Grand potential of free fermions on the square lattice with second neighbours at T = 1

The infinite square lattice with second neighbours has a site at each integer (r₁,r₂). Sites that differ by (1,0) or (0,1) share a bond of type 1, and those that differ by (1,−1) or (1,1) share a bond of type 2. Spinless fermions hop with the one-particle matrix h, whose elements are −3 on type 1 and −1 on type 2, with site energies 1 measured from the chemical potential. With Boltzmann's constant 1, bound W = 1/2 − T ln 2 − Ω, where Ω is the grand potential per site.

Bounds are rounded outwards (lower ones down, upper ones up), and the gaps between them come from the printed numbers.

Over h's eigenvalues ε, Ω = ⟨ε⟩/2 − T⟨ln 2cosh(ε/2T)⟩. So W is the mean of g(x) = ln cosh((1/2)√x) over the spectrum of x = h². As a sum of T ln(1 + x/ν²) over Matsubara frequencies ν, g has derivatives of alternating sign. The largest absolute row sum of h is 17, so x ≤ 289.

Summing the squares in a row of hᵏ gives the diagonal of h²ᵏ.
h²: 4×3² + 5×1² = 41; h⁴: 41² + 4×16² + 4×11² + 12×6² + 4×1² = 3625; h⁶: 4×270² + 4×120² + 95² + 8×90² + 4×75² + 4×51² + 4×45² + 8×30² + 8×9² + 4×1² = 471881; h⁸: 3625² + 4×2336² + 4×1710² + 4×1680² + 8×1152² + 4×724² + 4×540² + 8×528² + 8×336² + 4×195² + 8×144² + 4×104² + 8×58² + 8×12² + 4×1² = 75356905.

For k = 0, 1, …, the moments mₖ = ⟨xᵏ⟩ begin 1, 41, 3625, 471881, 75356905, 13341038161, 2495128359241. The means of (289 − x)xᵏ begin 248, 8224, 575744, 61016704, 8437107384, 1360431669288.

A Gauss, Radau or Lobatto rule replaces the spectrum by a few weighted nodes with the same moments up to order K, fixing none, one or both ends of x's range as nodes. The others are the roots of a polynomial that is orthogonal under the weight which vanishes at those ends. The rule integrates a Hermite interpolant of g, whose remainder has one sign, so rules with a node at 0 give lower bounds and the others upper bounds.
K = 1: Lobatto gives (248/289) g(0) + (41/289) g(289), so W ≥ 1.107.
   Gauss gives g(41), so W ≤ 2.511.
K = 2: Radau gives 0.5363 g(0) + 0.4637 g(3625/41), so W ≥ 1.858.
   Radau gives 0.96936 g(1028/31) + (243/7931) g(289) ≈ 2.1222 + 0.2392, so W ≤ 2.362.
K = 3: Lobatto gives 0.4517 g(0) + 0.5364 g(70.01) + 0.01192 g(289) ≈ 0 + 1.872 + 0.093, so W ≥ 1.965.
   Gauss, from the roots of 81x² − 13469x + 258604, gives 0.8455 g(22.15) + 0.15453 g(144.13) ≈ 1.4112 + 0.8205, so W ≤ 2.232.
K = 4: Radau, from the roots of 3803x² − 845015x + 30941852, gives 0.3258 g(0) + 0.5984 g(46.24) + 0.07576 g(176.0) ≈ 0 + 1.620 + 0.450, so W ≥ 2.070.
   Radau, from the roots of 1439x² − 199089x + 3261340, gives 0.7888 g(18.99) + 0.2064 g(119.4) + 0.004780 g(289) ≈ 1.182 + 0.985 + 0.037, so W ≤ 2.204.

Gaps are relative to the last row's midpoint, W ≈ 2.13, and some odd K are skipped.
K | W ≥ | W ≤ | gap/W
5 | 2.087 | 2.162 | 3.5%
6 | 2.111 | 2.154 | 2.0%
7 | 2.117 | 2.143 | 1.2%
8 | 2.125 | 2.140 | 0.70%
10 | 2.1289 | 2.1343 | 0.25%
12 | 2.1304 | 2.1324 | 0.094%
14 | 2.13100 | 2.13175 | 0.035%
16 | 2.13120 | 2.13149 | 0.014%
18 | 2.13128 | 2.13140 | 0.0056%
20 | 2.131312 | 2.131357 | 0.0021%
These rules and 20 exact moments took 0.2 s. The high-temperature series begins with about 5.125 − 18.88 + 163.8 − 1986 ≈ −1836, with growing terms. Over a range of T, K = 8 gives:
T | W ≥ | W ≤
4 | 1.080715 | 1.080718
2 | 1.65307 | 1.65374
1 | 2.125 | 2.140
1/2 | 2.402 | 2.457
1/4 | 2.543 | 2.629

Now reverse the hopping's sign on the (1,0) bonds.
h²: 4×3² + 5×1² = 41; h⁴: 41² + 4×20² + 4×18² + 4×11² + 8×6² + 4×1² = 5353; h⁶: 4×342² + 337² + 4×228² + 4×141² + 8×126² + 4×57² + 4×45² + 8×30² + 8×9² + 4×1² = 1024841.
The moments become 1, 41, 5353, 1024841, 224403817, 52360850641, …, first differing at m₂. With the same K for both models, it takes K = 4 to prove that this raises Ω, by W ≤ 2.020 against the old bound, W ≥ 2.070.